Three lower bounds compared for a quartic-plus-sextic potential in three dimensions

A particle in three dimensions has H = −∇² + V with V = r⁶/5 + 4r⁴ (ħ²/2m = 1). E₀ is its lowest energy. Bound E₀ by a solvable potential, by a factorization and by Temple's inequality.

Bounds are rounded outwards (lower ones down, upper ones up), and energy variances are rounded up. Gaps, percentages and ratios of misses come from the rounded numbers as printed.

The ground state has no node, so work among radial states. Here ∇²ψ = ψ″ + 2ψ′/r, with weight r².

The harmonic potential V₀ = 25r²/4 has levels eₙ = (5/2)(4n + 3). Since
  V − V₀ + 19/8 = r⁶/5 + 4r⁴ − 25r²/4 + 19/8 = (r² − 3/4)²(r²/5 + 337/80) + (7/80)(r² − 1/4)² ≥ 0
min–max gives E₀ ≥ 15/2 − 19/8 = 41/8.

For real W(r), integrating ‖ψ′ + Wψ‖² by parts gives H = A†A + U, with A = d/dr + W and U = V + div W − W², where div W = W′ + 2W/r (it is enough to treat ψ that vanish near r = 0). As A†A ≥ 0, E₀ ≥ inf U, and a number lies under U if the difference can be written with no negative term. With W = br² + a, U = r⁶/5 + (4 − b²)r⁴ − 2abr² + 4br − a² + 2a/r, and inf U is largest near a = 0.735 and b = 2.12. For W = 17r²/8 + 11/16,
  div W = 17r/2 + 11/(8r) and W² = 289r⁴/64 + 187r²/64 + 121/256
  U = r⁶/5 − 33r⁴/64 − 187r²/64 + 17r/2 − 121/256 + 11/(8r)
  r(U − 23/4) = r⁷/5 − 33r⁵/64 − 187r³/64 + 17r²/2 − 1593r/256 + 11/8 = (r − 1/2)²[(r − 3/2)²(r³/5 + 4r²/5 + 507r/320 + 1201/512) + 491r²/2560 + 579r/2560] + (819/10240)(r − 5/6)² ≥ 0
so E₀ ≥ 23/4 = 5.75.

Let E₁ be the next level in this sector. The harmonic potential V₀ = 9r² has levels eₙ = 3(4n + 3). Since
  V − V₀ + 81/16 = r⁶/5 + 4r⁴ − 9r² + 81/16 = 4(r² − 9/8)² + r⁶/5 ≥ 0
min–max gives E₁ ≥ 21 − 81/16 = 255/16 > 31/2. If E₁ ≥ ρ, then (H − E₀)(H − ρ) ≥ 0, so a state of mean energy η < ρ and variance σ² gives Temple's bounds η − σ²/(ρ − η) ≤ E₀ ≤ η.

For ψ = φ = e^(−3r²/2), (H − 9)ψ = (r⁶/5 + 4r⁴ − 9r²)φ. Averaging over the normalized φ², ⟨rⁿ⁺²⟩/⟨rⁿ⟩ = (n + 3)/6, so ⟨r²⟩ = 1/2, ⟨r⁴⟩ = 5/12, ⟨r⁶⟩ = 35/72, ⟨r⁸⟩ = 35/48, ⟨r¹⁰⟩ = 385/288 and ⟨r¹²⟩ = 5005/1728. Then
  (ψ, (H − 9)ψ) = ⟨r⁶/5 + 4r⁴ − 9r²⟩ = 7/72 + 5/3 − 9/2 = −197/72
  ‖(H − 9)ψ‖² = ⟨r¹²/25 + 8r¹⁰/5 + 62r⁸/5 − 72r⁶ + 81r⁴⟩ = 1001/8640 + 77/36 + 217/24 − 35 + 135/4 = 86801/8640
so η = 9 − 197/72 = 451/72 and σ² = 86801/8640 − (197/72)² < 2.57. Thus E₀ ≥ 451/72 − 2.57/(31/2 − 451/72) > 5.985.

So 5.985 ≤ E₀ ≤ 6.264, a gap of 4.5% of the zero-point energy. Numerically (uncertified) E₀ ≈ 6.1443. On the same scale the lower bounds 5.125, 5.750 and 5.985 miss it by 17%, 6.4% and 2.6%, and the upper by 1.9%. Here Temple's inequality comes 0.3943/0.1593 ≈ 2.5 times closer than the factorization.